Temple and Schur bounds for Mn₄ as a cubane

All 4 sites are Mn²⁺ (s = 5/2). H = Σ J Sᵢ·Sⱼ over 6 bonds (model values, cm⁻¹):
J = 8 on 2–3
J = 6 on 1–3, 1–4, 2–4, 3–4
J = 4 on 1–2
Bound E(S), the lowest energy of total spin S, and find the ground state's spin.

Bounds are rounded outwards (lower ones down, upper ones up), and the squared elements w and the terms of Schur's sum are rounded up. Errors and differences come from the printed numbers.

With S(…) summing spins, H is H₀ = 4 S₁·S₂ + 6 S(1,2)·S₄ + 6 S(1,2,4)·S₃ plus V = 2 S₂·S₃. If S(1,2) and S(1,2,4) have spins a and b, H₀ has Kambe's levels ε = −a(a+1) + 3 S(S+1) − 87.5. Also 2 S₂·S₃ ≥ −2×(5/2)×(5/2 + 1) = −17.5.

By Weyl, a sector's nth level is at least its nth ε − 17.5; ρ is this bound for n = 2. Its first Kambe state has ⟨H⟩ = η ≥ E, where each bond of V adds J × projection factors × the dot product of the groups it joins. V's squared elements w to other states follow from 6j symbols, and only nonzero ones are listed. Temple gives E ≥ η − Σw/(ρ − η) if η < ρ. The Schur complement gives E ≥ L if L < ρ and Σ w/(ε − 17.5 − L) ≤ η − L.

S = 0, 6 multiplets: (a, b) = (5, 5/2) at ε = −117.5, (4, 5/2) at −107.5, (3, 5/2) at −99.5, (2, 5/2) at −93.5, …
  η = −117.5 + 2×(6/7)×(−35/4) = −132.5, and ρ = −125.
  To (4, 5/2) at −107.5: w = 2²×275/144 < 7.639
  Temple: E ≥ −132.5 − 7.639/7.5 ≥ −133.519.
  Schur: L = −133.409 works, as 7.639/8.409 ≤ 0.9085 ≤ 0.909.

S = 1, 15 multiplets: (a, b) = (5, 5/2) at ε = −111.5, (5, 7/2) at −111.5, (4, 3/2) at −101.5, (4, 5/2) at −101.5, …
  η = −111.5 + 2×(6/7)×(−31/4) = −1747/14, between −124.7858 and −124.7857. The lowest ε is degenerate, so Weyl's E ≥ −129 stands.

Diagonalization certifies −133.02484 ≤ E(0) ≤ −133.02483. Errors from that upper end, relative to η − E ≈ −132.5 + 133.02483 = 0.52483, with Schur and Ritz keeping the lowest Kambe states exactly:
  Weyl: ≥ −135 (376%)
  Temple: ≥ −133.519 (94%)
  1 state: ≥ −133.409 (73%), ≤ −132.5 (100%)
  2 states: ≥ −133.048 (4.4%), ≤ −132.993 (6.1%)
  3 states: ≥ −133.0259 (0.20%), ≤ −133.0231 (0.33%)
  5 states: ≥ −133.02485 (<0.01%), ≤ −133.02483 (<0.01%)
Second-order perturbation theory, −132.5 − 7.639/10 ≈ −133.264, is too low by 46% of η − E.

For other spins Weyl gives E(2) ≥ −117 from (5, 5/2), E(3) ≥ −99 from (5, 5/2), E(4) ≥ −75 from (5, 5/2), and no less for the rest. So S = 0 is lowest, by between −129 + 133.02483 = 4.02483 and −124.7857 + 133.02484 = 8.23914 cm⁻¹.